Ising model on the honeycomb lattice, with J₁, J₂, J₃, J₄ and J₅

The infinite honeycomb lattice consists of the integer points (x, y) with x − y not divisible by 3, with metric R² = x² + xy + y². Each site has a spin σ = ±1, and H = Σ J σᵢσⱼ, counting each pair once, with couplings labelled by symmetry class.

class | R² | example | pairs per site
1 | 1 | (1,0) to (0,1) | 3/2
2 | 3 | (2,0) to (0,1) | 3
3 | 4 | (−1,0) to (1,0) | 3/2
4 | 7 | (−2,0) to (0,1) | 3
5 | 9 | (−2,0) to (1,0) | 3

Bound the ground-state energy per site, E₀, for (J₁, J₂, J₃, J₄, J₅) = (−4, −2, 1, 1, 1), (20, −5, −10, 16, 18), (10, 2, 11, 5, 10) and (−8, 1, 2, 1, 1).

With spatial averages C = ⟨σᵢσⱼ⟩, the energy per site is E = (3/2)J₁C₁ + 3J₂C₂ + (3/2)J₃C₃ + 3J₄C₄ + 3J₅C₅. An inequality that holds in every state of a small cluster can be averaged over all the cluster's symmetry images. That makes it a linear constraint on these moments in any configuration, periodic or not. Below, a, b, c, … are the values on a cluster's sites, in order, and brackets give the classes of their pairs. Each step adds a constraint that the last optimum violates, and minimizes E again. The steps were picked from a wider search, with the final certificate known.

For (−4, −2, 1, 1, 1), E = −6C₁ − 6C₂ + (3/2)C₃ + 3C₄ + 3C₅. Term by term, E ≥ −39/2 at the moments (C₁, C₂, C₃, C₄, C₅) = (1, 1, −1, −1, −1).
On the triangle a (0,−1), b (1,0), c (2,0) [bc in class 1; ab in 2; ac in 4], ⟨(a−b+c)²⟩ = 3 − 2C₁ − 2C₂ + 2C₄ ≥ 1, as the sum is odd, so L₁ = 1 − C₁ − C₂ + C₄ ≥ 0. It was −2 at the last optimum; now linear programming gives E ≥ −27/2 at (1, 1, −1, 1, −1).
On the right triangle a (−1,0), b (1,0), c (0,1) [bc in 1; ac in 2; ab in 3], (a+b−c)² ≥ 1 gives L₂ = 1 − C₁ − C₂ + C₃ ≥ 0. It was −2; now E ≥ −21/2 at (1, 1, 1, 1, −1).
On (0,1), (3,1), (0,4) [all pairs in class 5], (a+b+c)² ≥ 1 gives L₃ = 1 + 3C₅ ≥ 0. It was −2; now E ≥ −17/2 at (1, 1, 1, 1, −1/3).
On (−1,0), (1,0), (2,0) [bc in 1; ab in 3; ac in 5], (a−b+c)² ≥ 1 gives L₄ = 1 − C₁ − C₃ + C₅ ≥ 0. It was −4/3; now E ≥ −15/2 at (1/3, 1, 1/3, 1/3, −1/3).
On (−1,0), (2,0), (0,1) [ac, bc in 2; ab in 5], (a+b−c)² ≥ 1 gives L₅ = 1 − 2C₂ + C₅ ≥ 0. It was −4/3; now E ≥ −7 at (2/3, 1/3, 0, 0, −1/3).
The certificate is E + 7 = 3L₁ + (9/4)L₂ + (5/8)L₃ + (3/4)L₄ + (3/8)L₅, in which no term is negative. From above, a search of periodic cells suggests σ = −1 only where x − y ≡ 1, 2, 4, 5 mod 12 (8-site cell). Per cell 2 of 12, 8 of 24, 6 of 12, 12 of 24 and 16 of 24 pairs are antiparallel, which matches the optimum, so E₀ = −7.
Relative to the ordering energy (a uniformly random configuration’s energy minus this one’s), 7, the gap went 179%, 93%, 50%, 21%, 7.1%, 0, and dropping one constraint reopens it to 50% (L₁), 36% (L₂), 18% (L₃), 7.1% (L₄) or 7.1% (L₅). For general couplings the multipliers are 3J₄ on L₁, (3J₃ − 3J₁ − 6J₄)/4 on L₂, (J₁ + 4J₂ + 3J₃ + 6J₄ + 8J₅)/8 on L₃, (−3J₁ − 3J₃ − 6J₄)/4 on L₄ and (3J₁ − 12J₂ − 3J₃ − 6J₄)/8 on L₅. Varying J₂ alone, the proof holds for −13/4 ≤ J₂ ≤ −7/4. Below −13/4 the structure is beaten by σ = +1 everywhere, with moments (1, 1, 1, 1, 1).

For (20, −5, −10, 16, 18), E = 30C₁ − 15C₂ − 15C₃ + 48C₄ + 54C₅. With L₁ to L₅, E ≥ −116 at (−1, 1/3, 1, −1, −1/3).
On (−2,0), (1,0), (0,1) [bc in 1; ac in 4; ab in 5], (a+b+c)² ≥ 1 gives L₆ = 1 + C₁ + C₄ + C₅ ≥ 0. It was −4/3; now E ≥ −474/7 at (−1/7, 3/7, 1, −5/7, −1/7).
On (−1,0), (1,0), (0,2) [bc in 2; ab in 3; ac in 4], (a−b+c)² ≥ 1 gives L₇ = 1 − C₂ − C₃ + C₄ ≥ 0. It was −8/7; now E ≥ −56 at (1/3, −1/3, 1/3, −1, −1/3).
On (1,0), (3,1), (0,2) [ac in 2; ab, bc in 4], (a+b+c)² ≥ 1 gives L₈ = 1 + C₂ + 2C₄ ≥ 0. It was −4/3; now E ≥ −55 at (0, 1/3, 0, −2/3, −1/3).
On a (0,−1), b (−1,0), c (1,0), d (2,0), e (0,2) [ab, cd in 1; ac, ce in 2; bc, de in 3; ad, be in 4; ae, bd in 5], ⟨(a+b−c+d+e)²⟩ = 5 − 4C₂ + 4C₄ + 4C₅ ≥ 1, so L₉ = 1 − C₂ + C₄ + C₅ ≥ 0. It was −1/3; now E ≥ −164/3 at (−1/9, 1/9, 1/3, −5/9, −1/3).
The certificate is E + 164/3 = (23/3)L₃ + 30L₆ + 15L₇ + L₈ + L₉. Take σ = −1 only at (0,−1), (1,−1), (−1,0), (1,0), (5,0), (−1,1), (0,1), (1,2), (0,4), with periods (3,3), (−3,6) (18-site 3×3 cell). Per cell 15 of 27, 24 of 54, 9 of 27, 42 of 54 and 36 of 54 pairs are antiparallel, which matches the optimum, so E₀ = −164/3.
Relative to the ordering energy, 164/3, the gap went 112%, 24%, 2.4%, 0.61%, 0, and dropping one constraint reopens it to 9.8% (L₃), 49% (L₆), 17% (L₇), 2.4% (L₈) or 0.61% (L₉). The simpler choice of σ = −1 only where x + y ≡ 0 mod 2 (4-site cell) has moments (−1/3, −1/3, 1, −1/3, −1/3), so the certificate's nonzero term is L₉ = 2/3, and it lies 2/3 above the lower bound.

For (10, 2, 11, 5, 10), E = 15C₁ + 6C₂ + (33/2)C₃ + 15C₄ + 30C₅. With L₁ to L₉, E ≥ −85/2 at (−1, −1, −1, 1/3, −1/3).
On (1,0), (2,0), (0,1) [ab, ac in 1; bc in 2], (a+b+c)² ≥ 1 gives L₁₀ = 1 + 2C₁ + C₂ ≥ 0. It was −2; now E ≥ −77/2 at (−1/3, −1/3, −1, −1/3, −1/3).
On (−1,0), (2,0), (0,2) [bc in 3; ac in 4; ab in 5], (a+b+c)² ≥ 1 gives L₁₁ = 1 + C₃ + C₄ + C₅ ≥ 0. It was −2/3; now E ≥ −59/2 at (−2/3, 1/3, −1, 1/3, −1/3).
On the sites of L₄, (a+b+c)² ≥ 1 gives L₁₂ = 1 + C₁ + C₃ + C₅ ≥ 0. It was −1; now E ≥ −55/2 at (−1/3, −1/3, −1/3, −1/3, −1/3).
On a (−1,0), b (1,0), c (2,0), d (0,2), e (−1,3) [bc, de in 1; bd in 2; ab, cd in 3; ad, be in 4; ac, ae, ce in 5], ⟨(a+b+c+d+e)²⟩ = 5 + 4C₁ + 2C₂ + 4C₃ + 4C₄ + 6C₅ ≥ 1, so L₁₃ = 2 + 2C₁ + C₂ + 2C₃ + 2C₄ + 3C₅ ≥ 0. It was −4/3; now E ≥ −19 at (0, 1/3, −2/3, 0, −1/3).
On (−1,0), (1,0), (1,2) [ab, bc in 3; ac in a further class 6, with R² = 12], (a+b+c)² ≥ 1 gives 1 + 2C₃ + C₆ ≥ 0. On a (0,−1), b (−2,0), c (1,0), d (−3,2), e (0,2) [ab, ac, bd, ce in 2; ad, ae, bc, de in 5; be, cd in 6], ⟨(a−b−c+d+e)²⟩ = 5 − 8C₂ + 8C₅ − 4C₆ ≥ 1, so 1 − 2C₂ + 2C₅ − C₆ ≥ 0. Adding these two cancels C₆ and leaves 2 − 2C₂ + 2C₃ + 2C₅ ≥ 0, or L₁₄ = 1 − C₂ + C₃ + C₅ ≥ 0. It was −1/3; now E ≥ −37/2 at (−1/3, 1/3, −1/3, 0, −1/3).
The certificate is E + 37/2 = 2L₃ + (15/2)L₁₃ + (3/2)L₁₄. Take σ = −1 only where x − y ≡ 1, 2 mod 6 (4-site cell). Per cell 2 of 6, 8 of 12, 6 of 6, 4 of 12 and 8 of 12 pairs are antiparallel, and the moments are (1/3, −1/3, −1, 1/3, −1/3), so E₀ = −37/2.
Relative to the ordering energy, 37/2, the gap went 130%, 108%, 59%, 49%, 2.7%, 0, and dropping one constraint reopens it to 22% (L₃), 49% (L₁₃) or 2.7% (L₁₄). The simpler choice of σ = −1 only where x − y ≡ 1 mod 3 (2-site cell) has moments (−1, 1, −1, −1, 1), so the certificate's nonzero term is L₃ = 4, and it lies 2·4 = 8 above the lower bound.

For (−8, 1, 2, 1, 1), E = −12C₁ + 3C₂ + 3C₃ + 3C₄ + 3C₅. With L₁ to L₁₄, E ≥ −18 at (1, −1, −1, 0, 0).
On the sites of L₁₀, (b+c−a)² ≥ 1 gives L₁₅ = 1 − 2C₁ + C₂ ≥ 0. It was −2; now E ≥ −28/3 at (5/9, 1/9, −1/3, −1/3, −1/3).
On a (1,−1), b (1,0), c (2,0), d (−1,1), e (0,2) [ab, bc in 1; ac, bd, be, de in 2; ad, ce in 3; ae, cd in 4], ⟨(a−b+c+d+e)²⟩ = 5 − 4C₁ + 4C₃ + 4C₄ ≥ 1, so L₁₆ = 1 − C₁ + C₃ + C₄ ≥ 0. It was −2/9; now E ≥ −44/5 at (3/5, 1/5, −1/5, −1/5, −1/3).
On a (1,0), b (2,0), c (4,0), d (0,1), e (2,1), f (3,1), g (0,2), k (1,2), l (1,3), add these lines, whose means follow the arrows:
  −(ab + ad + be + cf + dg + gk + kl) − 2ef → −9C₁
  bf + ce + gl − (bk + eg) → C₂
  ak + bg + de → 3C₃
  bl + fg → 2C₄
  ac + cl − df → C₅
Over 2⁹ states the least sum is −6, so L₁₇ = 6 − 9C₁ + C₂ + 3C₃ + 2C₄ + C₅ ≥ 0. It was −8/15; now E ≥ −60/7 at (11/21, 1/21, −1/21, −3/7, −1/3).
On a (1,−1), b (−1,0), c (1,0), d (2,0), e (0,2) [ac, cd in 1; ab, ad, ce in 2; bc, de in 3; ae, be in 4; bd in 5], ⟨(a+b−c+d+e)²⟩ = 5 − 4C₁ + 2C₂ + 4C₄ + 2C₅ ≥ 1, so L₁₈ = 2 − 2C₁ + C₂ + 2C₄ + C₅ ≥ 0. It was −4/21; now E ≥ −17/2 at (1/2, 0, −1/6, −1/3, −1/3).
The certificate is E + 17/2 = (5/8)L₃ + (15/8)L₁₅ + (3/4)L₁₆ + (3/4)L₁₇ + (3/8)L₁₈. Take σ = −1 only where 4x − y ≡ 1, 2, 4, 5, 7, 8, 10, 11 mod 24 (16-site cell). Per cell 6 of 24, 24 of 48, 14 of 24, 32 of 48 and 32 of 48 pairs are antiparallel, which matches the optimum, so E₀ = −17/2.
Relative to the ordering energy, 17/2, the gap went 112%, 9.8%, 3.5%, 0.84%, 0, and dropping one constraint reopens it to 5.9% (L₃), 20% (L₁₅), 0.84% (L₁₆), 3.5% (L₁₇) or 0.84% (L₁₈). As C₃ = −1/6 + (7/24)L₃ + (7/8)L₁₅ + (7/4)L₁₆ − (1/4)L₁₇ − (5/8)L₁₈, any configuration within ε of E₀ has −1/6 − (5/3)ε ≤ C₃ ≤ −1/6 + (7/3)ε.

The searches whose results were kept took 1 s.